Temple and Schur bounds for Mn₄Fe as an edge-capped cubane

Sites 1, 3, 4, 5 are Mn²⁺ (s = 5/2); site 2 is Fe³⁺ (s = 5/2). H = Σ J Sᵢ·Sⱼ over 8 bonds (model values, cm⁻¹):
J = 10 on 2–3, 2–4, 2–5
J = 9 on 1–2
J = 6 on 1–3, 1–4, 3–4
J = 5 on 1–5
Bound E(S), the lowest energy of total spin S, and find the ground state's spin.

Bounds are rounded outwards (lower ones down, upper ones up), and the squared elements w and the terms of Schur's sum are rounded up. Errors and differences come from the printed numbers.

With S(…) summing spins, H is H₀ = 6 S₃·S₄ + 6 S₁·S(3,4,5) + 10 S(1,3,4,5)·S₂ plus V = −S₁·S₂ − S₁·S₅. If S(3,4), S(3,4,5) and S(1,3,4,5) have spins a, b and c, H₀ has Kambe's levels ε = 3 a(a+1) − 3 b(b+1) − 2 c(c+1) + 5 S(S+1) − 122.5. Piece by piece,
  −S₁·S₂ ≥ −(5/2)×(5/2) = −6.25
  −S₁·S₅ ≥ −(5/2)×(5/2) = −6.25
So V ≥ −6.25 − 6.25 = −12.5.

By Weyl, a sector's nth level is at least its nth ε − 12.5; ρ is this bound for n = 2. Its first Kambe state has ⟨H⟩ = η ≥ E, where each bond of V adds J × projection factors × the dot product of the groups it joins. V's squared elements w to other states follow from 6j symbols, and only nonzero ones are listed. Temple gives E ≥ η − Σw/(ρ − η) if η < ρ. The Schur complement gives E ≥ L if L < ρ and Σ w/(ε − 12.5 − L) ≤ η − L.

S = 5/2, 111 multiplets: (a, b, c) = (5, 15/2, 5) at ε = −240, (4, 13/2, 5) at −225, (3, 11/2, 5) at −210, (4, 13/2, 4) at −205, …
  η = −240 − 1×(−5/12)×(−15) − 1×(1/3)×(−85/4) = −1435/6, between −239.16667 and −239.16666, and ρ = −237.5.
  To (5, 13/2, 5) at −195: w < 3.175
  Temple: E ≥ −239.16667 − 3.175/1.66666 ≥ −241.0717.
  Schur: L = −239.2667 works, as 3.175/31.7667 ≤ 0.09995 ≤ 0.10003.

S = 3/2, 84 multiplets: (a, b, c) = (4, 13/2, 4) at ε = −230, (3, 11/2, 4) at −215, (2, 9/2, 4) at −200, (5, 13/2, 4) at −200, …
  η = −230 − 1×(−1/2)×(−25/2) − 1×(5/13)×(−75/4) = −5955/26, between −229.03847 and −229.03846, and ρ = −227.5.
  To (4, 11/2, 4) at −191: w < 2.762
  Temple: E ≥ −229.03847 − 2.762/1.53846 ≥ −230.8338.
  Schur: L = −229.1462 works, as 2.762/25.6462 ≤ 0.1077 ≤ 0.10773.

S = 7/2, 120 multiplets: (a, b, c) = (5, 15/2, 6) at ε = −229, (4, 13/2, 6) at −214, (5, 15/2, 5) at −205, (3, 11/2, 6) at −199, …
  η = −229 − 1×(−13/84)×(−35/2) − 1×(1/3)×(−61/4) = −226.625, and ρ = −226.5.
  To (5, 15/2, 5) at −205: w < 5.165
  To (5, 13/2, 6) at −184: w < 5.937
  Temple: E ≥ −226.625 − 11.102/0.125 ≥ −315.4410, worse than Weyl's −241.5.
  Schur: L = −227.3423 works, as 5.165/9.8423 + 5.937/30.8423 ≤ 0.52478 + 0.1925 = 0.71728 ≤ 0.7173.

Diagonalization certifies −239.236559 ≤ E(5/2) ≤ −239.236558. Errors from that upper end, relative to η − E ≈ −239.16666 + 239.236558 = 0.069898, with Schur and Ritz keeping the lowest Kambe states exactly:
  Weyl: ≥ −252.5 (18975%)
  Temple: ≥ −241.0717 (2625%)
  1 to 3 states: ≥ −239.2667 (43%), ≤ −239.16666 (100%)
  6 to 9 states: ≥ −239.236625 (0.096%), ≤ −239.23626 (0.43%)
  16 states: ≥ −239.236597 (0.056%), ≤ −239.23637 (0.27%)

For other spins Weyl gives E(1/2) ≥ −226.5 from (3, 11/2, 3), E(9/2) ≥ −224.5 from (5, 15/2, 7), E(11/2) ≥ −201.5 from (5, 15/2, 8), and no less for the rest. So S = 5/2 is lowest, by between −229.1462 + 239.236558 = 10.090358 and −229.03846 + 239.236559 = 10.198099 cm⁻¹.